Bounds without integrals for a Morse-like well

(a) A particle on the line has H = −d²/dx² + V with V = e^(−4x) + e^(−3x) − 16e^(−2x) (ħ²/2m = 1). E₀ is its lowest energy. Enclose E₀ between the extremes of local energies.
(b) As in (a), with V = e^(−4x) + 2e^(−3x) − 16e^(−2x).
(c) As in (a), with V = e^(−4x) + 9e^(−3x) − 16e^(−2x).

Bounds are rounded outwards (lower ones down, upper ones up). Gaps and percentages come from the rounded numbers as printed.

(a) Put y = e^(−x) > 0, so that y′ = −y and V = y⁴ + y³ − 16y².

The positive function φ = exp(−∫W dx) has the local energy U = Hφ/φ = V + W′ − W². Barta's inequality gives E₀ ≥ inf U. If φ has finite energy, its energy is an average of U, so E₀ ≤ sup U too.

With W = by² + a, U = (1 − b²)y⁴ + y³ − (2ab + 2b + 16)y² − a², and inf U is largest near a = 5.28 and b = −1.00. For W = 21/4 − y²,
  W′ = 2y² and W² = y⁴ − 21y²/2 + 441/16
  U = y³ − 7y²/2 − 441/16
  U + 407/12 = y³ − 7y²/2 + 305/48 = (y − 7/3)²(y + 7/6) + 1/432 ≥ 0
so E₀ ≥ −407/12 > −33.92.

The same form can make sup U small instead. For W = 23/4 − 11y²/10,
  W′ = 11y²/5 and W² = 121y⁴/100 − 253y²/20 + 529/16
  U = −21y⁴/100 + y³ − 23y²/20 − 529/16
  −164/5 − U = 21y⁴/100 − y³ + 23y²/20 + 21/80 = (21/100)(y² − 50y/21 − 1/6)² + (25/924)(y − 77/25)² + 19y²/7700 ≥ 0
so E₀ ≤ −164/5 = −32.8. Here W runs from −∞ to 23/4, so φ decays at both ends.

With W = ky² + by + a, U = (1 − k²)y⁴ + (1 − 2bk)y³ − (2ak + b² + 2k + 16)y² − (2ab + b)y − a², and inf U is largest near a = 5.78, b = −0.238 and k = −1.00. For W = −y² − 7y/32 + 23/4,
  W′ = 2y² + 7y/32 and W² = y⁴ + 7y³/16 − 11727y²/1024 − 161y/64 + 529/16
  U = 9y³/16 − 2609y²/1024 + 175y/64 − 529/16
  U + 401/12 = 9y³/16 − 2609y²/1024 + 175y/64 + 17/48 = (9/16)y(y − 7/3)² + (79/1024)(y − 168/79)² + 5/948 ≥ 0
so E₀ ≥ −401/12 > −33.42.

So −33.42 ≤ E₀ ≤ −32.80, a gap of 5.1% of the zero-point energy (12.2). Numerically (uncertified) E₀ ≈ −33.102. On the same scale the lower bounds −33.92 and −33.42 miss it by 6.7% and 2.6%, and the upper by 2.5%.

(b) Put y = e^(−x) > 0, so that y′ = −y and V = y⁴ + 2y³ − 16y².

With W = by² + a, U = (1 − b²)y⁴ + 2y³ − (2ab + 2b + 16)y² − a², and inf U is largest near a = 4.00 and b = −1.00. For W = 4 − y²,
  W′ = 2y² and W² = y⁴ − 8y² + 16
  U = 2y³ − 6y² − 16
  U + 24 = 2y³ − 6y² + 8 = (y − 2)²(2y + 2) ≥ 0
so E₀ ≥ −24.

The same form can make sup U small instead. For W = 71/15 − 6y²/5,
  W′ = 12y²/5 and W² = 36y⁴/25 − 284y²/25 + 5041/225
  U = −11y⁴/25 + 2y³ − 56y²/25 − 5041/225
  −133/6 − U = 11y⁴/25 − 2y³ + 56y²/25 + 107/450 = y(y − 7/3)²(11y/25 + 4/75) + (7/75)(y − 14/9)² + 29/2430 ≥ 0
so E₀ ≤ −133/6 < −22.16. Here W runs from −∞ to 71/15, so φ decays at both ends.

With W = ky² + by + a, U = (1 − k²)y⁴ + (2 − 2bk)y³ − (2ak + b² + 2k + 16)y² − (2ab + b)y − a², and inf U is largest near a = 4.81, b = −0.451 and k = −1.00. For W = −y² − 2y/5 + 24/5,
  W′ = 2y² + 2y/5 and W² = y⁴ + 4y³/5 − 236y²/25 − 96y/25 + 576/25
  U = 6y³/5 − 114y²/25 + 106y/25 − 576/25
  U + 233/10 = 6y³/5 − 114y²/25 + 106y/25 + 13/50 = (6/5)y(y − 23/12)² + (1/25)(y − 101/48)² + 191/2304 ≥ 0
so E₀ ≥ −233/10 = −23.3.

So −23.30 ≤ E₀ ≤ −22.16, a gap of 11% of the zero-point energy (10.1). Numerically (uncertified) E₀ ≈ −22.665. On the same scale the lower bounds −24.00 and −23.30 miss it by 13% and 6.3%, and the upper by 5.0%.

(c) Put y = e^(−x) > 0, so that y′ = −y and V = y⁴ + 9y³ − 16y².

With W = by + a, U = y⁴ + 9y³ − (b² + 16)y² − (2ab + b)y − a², and inf U is largest near a = 1.95 and b = −2.38. For W = 2 − 2y,
  W′ = 2y and W² = 4y² − 8y + 4
  U = y⁴ + 9y³ − 20y² + 10y − 4
  U + 17/4 = y⁴ + 9y³ − 20y² + 10y + 1/4 = y(y − 1)²(y + 11) + (y − 1/2)² ≥ 0
so E₀ ≥ −17/4 = −4.25.

With W = ky² + by + a, U = (1 − k²)y⁴ + (9 − 2bk)y³ − (2ak + b² + 2k + 16)y² − (2ab + b)y − a², and inf U is largest near a = 1.74, b = −1.33 and k = −1.00. For W = −y² − 4y/3 + 5/3,
  W′ = 2y² + 4y/3 and W² = y⁴ + 8y³/3 − 14y²/9 − 40y/9 + 25/9
  U = 19y³/3 − 112y²/9 + 52y/9 − 25/9
  U + 25/8 = 19y³/3 − 112y²/9 + 52y/9 + 25/72 = (19/3)y(y − 1)² + (2/9)(y − 5/4)² ≥ 0
so E₀ ≥ −25/8 > −3.13.

The same form can make sup U small instead. For W = −5y²/3 − 13y/15 + 53/30,
  W′ = 10y²/3 + 13y/15 and W² = 25y⁴/9 + 26y³/9 − 1156y²/225 − 689y/225 + 2809/900
  U = −16y⁴/9 + 55y³/9 − 1694y²/225 + 884y/225 − 2809/900
  −237/100 − U = (16/9)(y² − 55y/32 + 5/8)² + (791/14400)(y − 1)² + y/2400 + 1/576 ≥ 0
so E₀ ≤ −237/100 = −2.37. Here W runs from −∞ to 53/30, so φ decays at both ends.

So −3.13 ≤ E₀ ≤ −2.37, a gap of 31% of the binding energy. Numerically (uncertified) E₀ ≈ −2.418. On the same scale the lower bounds −4.25 and −3.13 miss it by 76% and 29%, and the upper by 2.0%.